Casimir bounds for Cr₁₂Fe₄ as a triangulated polyhedron with 16 vertices

Sites 1, 6, 10, 16 are Fe³⁺ (s = 5/2); sites 2, 3, 4, 5, 7, 8, 9, 11…15 are Cr³⁺ (s = 3/2). H = Σ J Sᵢ·Sⱼ over 42 bonds (model values, cm⁻¹):
J = 12 on 1–2, 1–3, 1–4, 5–6, 6–7, 6–8, 9–10, 10–11, 10–12, 13–16, 14–16, 15–16
J = 6 on the path 11–12–…–15, 2–3, 2–4, 2–11, 2–14, 2–15, 3–4, 3–5, 3–9, 3–11, 4–5, 4–7, 4–14, 5–7, 5–8, 5–9, 7–8, 7–13, 7–14, 8–9, 8–12, 8–13, 9–11, 9–12, 11–15, 12–15, 13–15
Bound E₀, the lowest of its 2.2×10¹⁰ energies, by splitting H into solvable pieces.

Bounds, including those in the coupled state's steps, are rounded outwards (lower ones down, upper ones up). Gaps, the slack and its shares come from the printed numbers.

If H is a sum of pieces, E₀ is at least the sum of their lowest eigenvalues. S(A) sums the spins on the sites A, so S(A)² = Σ s(s+1) + 2Σ Sᵢ·Sⱼ. Two such spins of sizes a and b, coupled to c (written a ⊗ b → c), have S(A)·S(B) = [c(c+1) − a(a+1) − b(b+1)]/2. Images are under the 12 symmetries generated by (2 4 3)(5 11 14)(6 10 16)(7 9 15)(8 12 13) and (1 6 10)(2 7 12)(3 5 9)(4 8 11)(13 15 14).

Minimizing each bond, E₀ ≥ −12×12×(3/2)×(5/2 + 1) − 30×6×(3/2)×(3/2 + 1) = −1431. That would need S₂·S(1,3,4,11,14,15) = −5.25 − 5×3.75 = −24, below its minimum −16.5.

A star is a site with some of its neighbours. A linear program shares the couplings among stars:
  3 S₂·S(1,3,4,11,14,15) ≥ −3×(3/2)×(10 + 1) = −49.5 [12 images]
  9 S₁·S(2,3,4) ≥ −9×(5/2)×(9/2 + 1) = −123.75; likewise S₆·S(5,7,8), S₁₀·S(9,11,12) and S₁₆·S(13,14,15)
Pairs in several pieces get their full J: 9 + 3 = 12 on 1–2; 2×3 = 6 on 2–3, 2–11, 2–14 (and pairs equivalent by symmetry). So E₀ ≥ −12×49.5 − 4×123.75 = −1089. No weights do better: ⟨Sᵢ·Sⱼ⟩ = −55/12 on 1–2; −2.25 on 2–3, 2–11; −35/12 on 2–14 (and images) obeys all such inequalities at this energy. But it makes S(1,2,3,4)² = 20 + 2×(−3×55/12 − 3×2.25) = −21, below its minimum 0.

Adding triangles and tetrahedra:
  1.5 S(1,2,3,4)² ≥ 0; likewise S(5,6,7,8)², S(9,10,11,12)² and S(13,14,15,16)²
  1.5 S(1,2,3)² ≥ 1.5×(1/2)×(3/2) = 1.125 [12 images]
  3 S₂·S(1,14) ≥ −3×(3/2)×(4 + 1) = −22.5 [12 images]
  3 S(2,11,15)² ≥ 3×(1/2)×(3/2) = 2.25; likewise S(3,5,9)², S(4,7,14)² and S(8,12,13)²
Pairs in several pieces get their full J: 4×3 = 12 on 1–2; 2×3 = 6 on 2–3, 2–14 (and pairs equivalent by symmetry). Subtract the squares' s(s+1) terms, 24×8.75 + 90×3.75 = 547.5. So E₀ ≥ 12×1.125 − 12×22.5 + 4×2.25 − 547.5 = −795. Bicliques such as S(2,3)·S(1,4,11) gain nothing.

S(A)², S(B)² and S(A)·S(B) commute, so mixed pieces are solvable too, bonded or not:
  −0.3 S(1,2)·S(5,7,9,11) + 0.3 S(1,2)² + 0.05 S(5,7,9,11)² is least at 3 ⊗ 6 → 9: −0.3×18 + 0.3×12 + 0.05×42 = 0.3 [12 images]
  −0.2 S(1,2)·S(5,8,9,11) + 0.15 S(1,2)² + 0.05 S(5,8,9,11)² is least at 1 ⊗ 2 → 3: −0.2×2 + 0.15×2 + 0.05×6 = 0.2 [12 images]
  1.1 S₂·S(1,4,11,14,15) + 0.15 S(1,4,11,14,15)² is least at 3/2 ⊗ 11/2 → 4: 1.1×(−9.75) + 0.15×35.75 = −5.3625 [12 images]
  0.4 S₂·S(1,11,13,14,15) + 0.05 S(1,11,13,14,15)² is least at 3/2 ⊗ 11/2 → 4: 0.4×(−9.75) + 0.05×35.75 = −2.1125 [12 images]
  −0.4 S₂·S(3,4,7,13,16) + 0.05 S(3,4,7,13,16)² is least at 3/2 ⊗ 11/2 → 7: −0.4×8.25 + 0.05×35.75 = −1.5125 [12 images]
  S₂·S(1,11,14,15) + 0.15 S(1,11,14,15)² is least at 3/2 ⊗ 5 → 7/2: (−9) + 0.15×30 = −4.5 [12 images]
  8.2 S₁·S(2,3,4) + 2.3 S(2,3,4)² is least at 5/2 ⊗ 7/2 → 1: 8.2×(−11.25) + 2.3×15.75 = −56.025 [4 images]
  −0.3 S₂·S(4,7) + 0.1 S(4,7)² is least at 3/2 ⊗ 2 → 7/2: −0.3×3 + 0.1×6 = −0.3 [12 images]
  −0.1 S₁·S₅ ≥ −0.1×(5/2)×(3/2) = −0.375 [12 images]
  0.6 S₂·S₁₄ ≥ −0.6×(3/2)×(3/2 + 1) = −2.25; likewise S₃·S₁₁, S₄·S₅, S₇·S₁₃, S₈·S₉ and S₁₂·S₁₅
Pairs in several pieces get their full J: 8.2 + 1.1 + 1 + 0.6 + 0.4 + 2×0.3 + 0.1 = 12 on 1–2; 4×0.3 + 3×0.1 − 0.1 − 2×0.2 − 2×0.3 − 0.4 = 0 on 1–5; 2×0.3 + 2×0.1 − 0.2 − 2×0.3 = 0 on 1–7; 2×0.1 − 0.2 = 0 on 1–8; 4.6 + 1.1 + 2×0.3 + 8×0.1 − 0.3 − 2×0.4 = 6 on 2–3; 0.4 + 0.3 + 2×0.1 − 0.2 − 0.3 − 0.4 = 0 on 2–5; 2×0.3 + 4×0.1 − 2×0.3 − 0.4 = 0 on 2–7; 4×0.1 − 2×0.2 = 0 on 2–8; 2×0.3 + 4×0.1 − 2×0.2 − 2×0.3 = 0 on 2–9; 2×1.1 + 2×1 + 2×0.4 + 3×0.3 + 0.2 + 4×0.1 − 0.2 − 0.3 = 6 on 2–11; 2×1.1 + 2×1 + 0.6 + 2×0.4 + 4×0.1 = 6 on 2–14 (and pairs equivalent by symmetry). Subtract the squares' s(s+1) terms, 10.2×8.75 + 57.6×3.75 = 305.25. So E₀ ≥ 12×0.3 + 12×0.2 − 12×5.3625 − 12×2.1125 − 12×1.5125 − 12×4.5 − 4×56.025 − 12×0.3 − 12×0.375 − 6×2.25 − 305.25 = −706.8.

Any state's mean energy bounds E₀ from above. A collinear state with 2, 3, 4, 6, 10, 13, 14, 15 down frustrates 18 bonds and gives −12×45 − 12×13.5 + 18×13.5 = −459. In a coupled state Sᵢ acts as gᵢS(A) (projection theorem), with g = 1 at first. Joining A to B adds the energy K times the product S(A)·S(B), where K = Σ J gᵢgⱼ over the bonds between them:
  Align S(1,11) to 4: g = 3/8 for s = 3/2 and 5/8 for s = 5/2.
  Align S(3,4) to 3: g = 1/2, inner bonds 6×2.25 = 13.5.
  Align S(7,8) to 3: g = 1/2, inner bonds 6×2.25 = 13.5.
  Align S(13,15) to 3: g = 1/2, inner bonds 6×2.25 = 13.5.
  S(1,11) with S₂, 4 ⊗ 3/2 → 5/2: product (8.75 − 20 − 3.75)/2 = −7.5, K = 12×(5/8) + 6×(3/8) = 9.75, energy −73.125; g scales by (20 − 7.5)/8.75 = 10/7 and −3/7.
  S₉ with S₁₀, 3/2 ⊗ 5/2 → 1: product (2 − 3.75 − 8.75)/2 = −5.25, K = 12, energy −63; g scales by (3.75 − 5.25)/2 = −3/4 and 7/4.
  S(9,10) with S₁₂, 1 ⊗ 3/2 → 1/2: product (0.75 − 2 − 3.75)/2 = −2.5, K = 6×(−3/4) + 12×(7/4) = 16.5, energy −41.25; g scales by (2 − 2.5)/0.75 = −2/3 and 5/3.
  S(1,2,11) with S(3,4), 5/2 ⊗ 3 → 1/2: product (0.75 − 8.75 − 12)/2 = −10, K = 2×12×(1/2)×(25/28) + 2×6×(−3/7)×(1/2) + 6×(1/2)×(15/28) = 9.75, energy −97.5; g scales by (8.75 − 10)/0.75 = −5/3 and 8/3.
  S(9,10,12) with S(13,15), 1/2 ⊗ 3 → 5/2: product (8.75 − 0.75 − 12)/2 = −2, K = 2×6×(1/2)×(5/3) = 10, energy −20; g scales by (0.75 − 2)/8.75 = −1/7 and 8/7.
  S(1,2,3,4,11) with S₅, 1/2 ⊗ 3/2 → 1: product (2 − 0.75 − 3.75)/2 = −1.25, K = 2×6×(4/3) = 16, energy −20; g scales by (0.75 − 1.25)/2 = −1/4 and 5/4.
  S(9,10,12,13,15) with S₁₄, 5/2 ⊗ 3/2 → 4: product (20 − 8.75 − 3.75)/2 = 3.75, K = 2×6×(4/7) = 48/7, energy 180/7; g scales by (8.75 + 3.75)/20 = 5/8 and 3/8.
  S(1…5,11) with S₆, 1 ⊗ 5/2 → 3/2: product (3.75 − 2 − 8.75)/2 = −3.5, K = 12×(5/4) = 15, energy −52.5; g scales by (2 − 3.5)/3.75 = −2/5 and 7/5.
  S(9,10,12,13,14,15) with S₁₆, 4 ⊗ 5/2 → 3/2: product (3.75 − 20 − 8.75)/2 = −12.5, K = 2×12×(5/14) + 12×(3/8) = 183/14, energy −4575/28; g scales by (20 − 12.5)/3.75 = 2 and −1.
  S(1…6,11) with S(7,8), 3/2 ⊗ 3 → 3/2: product (3.75 − 3.75 − 12)/2 = −6, K = 6×(2/15)×(1/2) + 2×6×(−1/2)×(1/2) + 2×12×(1/2)×(7/5) = 14.2, energy −85.2; g scales by (3.75 − 6)/3.75 = −3/5 and 8/5.
  S(1…8,11) with S(9,10,12…16), 3/2 ⊗ 3/2 → 0: product (0 − 3.75 − 3.75)/2 = −3.75, K > 7.984, energy < −29.94.
So E₀ ≤ 3×13.5 − 73.125 − 63 − 41.25 − 97.5 − 2×20 + 180/7 − 52.5 − 4575/28 − 85.2 − 29.94 < −579.69, with S = 0.

method | certified E₀ | relative gap to −651.84
42 bonds | ≥ −1431.00 | 120%
+ 700 stars | ≥ −1089.00 | 67%
+ 36 triangles and tetrahedra | ≥ −795.00 | 22%
+ 66 bicliques | ≥ −795.00 | 22%
106 pieces as above | ≥ −706.80 | 8.4%
best mixed pieces found on pairs, ≤ 6 connected sites, stars or bicliques (0.5 s) | ≥ −698.49 | 7.2%
SDP, ⟨O†O⟩ ≥ 0 for O linear in the spins (12 moments, <0.1 s) | ≥ −813.20 | 25%
SDP, O quadratic (640 moments, 2 s) | ≥ −669.39 | 2.7%
collinear | ≤ −459.00 | 30%
coupled | ≤ −579.69 | 11%
matrix-product state (80 multiplets kept, S = 0, 6 s) | ≤ −651.84 | 0

Uncertified ⟨Sᵢ·Sⱼ⟩, averaged over images, in the matrix-product state (coupled state in brackets): −4.15 (−4.14) on 1–2, 1.60 (1.69) on 2–3, −1.21 (−0.81) on 2–11, −2.30 (−1.29) on 2–14. The last split's slack, −651.84 + 706.8 = 54.96, divides among its pieces by how far their means in that state (from unrounded correlations) exceed their minima:
piece | mean | minimum | share with images
−0.3 S(1,2)·S(5,7,9,11) + 0.3 S(1,2)² + 0.05 S(5,7,9,11)² | 1.07 | 0.3 | 17%
1.1 S₂·S(1,4,11,14,15) + 0.15 S(1,4,11,14,15)² | −4.61 | −5.3625 | 16%
8.2 S₁·S(2,3,4) + 2.3 S(2,3,4)² | −54.1 | −56.025 | 14%
−0.2 S(1,2)·S(5,8,9,11) + 0.15 S(1,2)² + 0.05 S(5,8,9,11)² | 0.70 | 0.2 | 11%
0.6 S₂·S₁₄ | −1.38 | −2.25 | 9%
S₂·S(1,11,14,15) + 0.15 S(1,11,14,15)² | −4.08 | −4.5 | 9%
−0.4 S₂·S(3,4,7,13,16) + 0.05 S(3,4,7,13,16)² | −1.11 | −1.5125 | 9%
0.4 S₂·S(1,11,13,14,15) + 0.05 S(1,11,13,14,15)² | −1.80 | −2.1125 | 7%
−0.3 S₂·S(4,7) + 0.1 S(4,7)² | −0.09 | −0.3 | 5%
−0.1 S₁·S₅ | −0.23 | −0.375 | 3%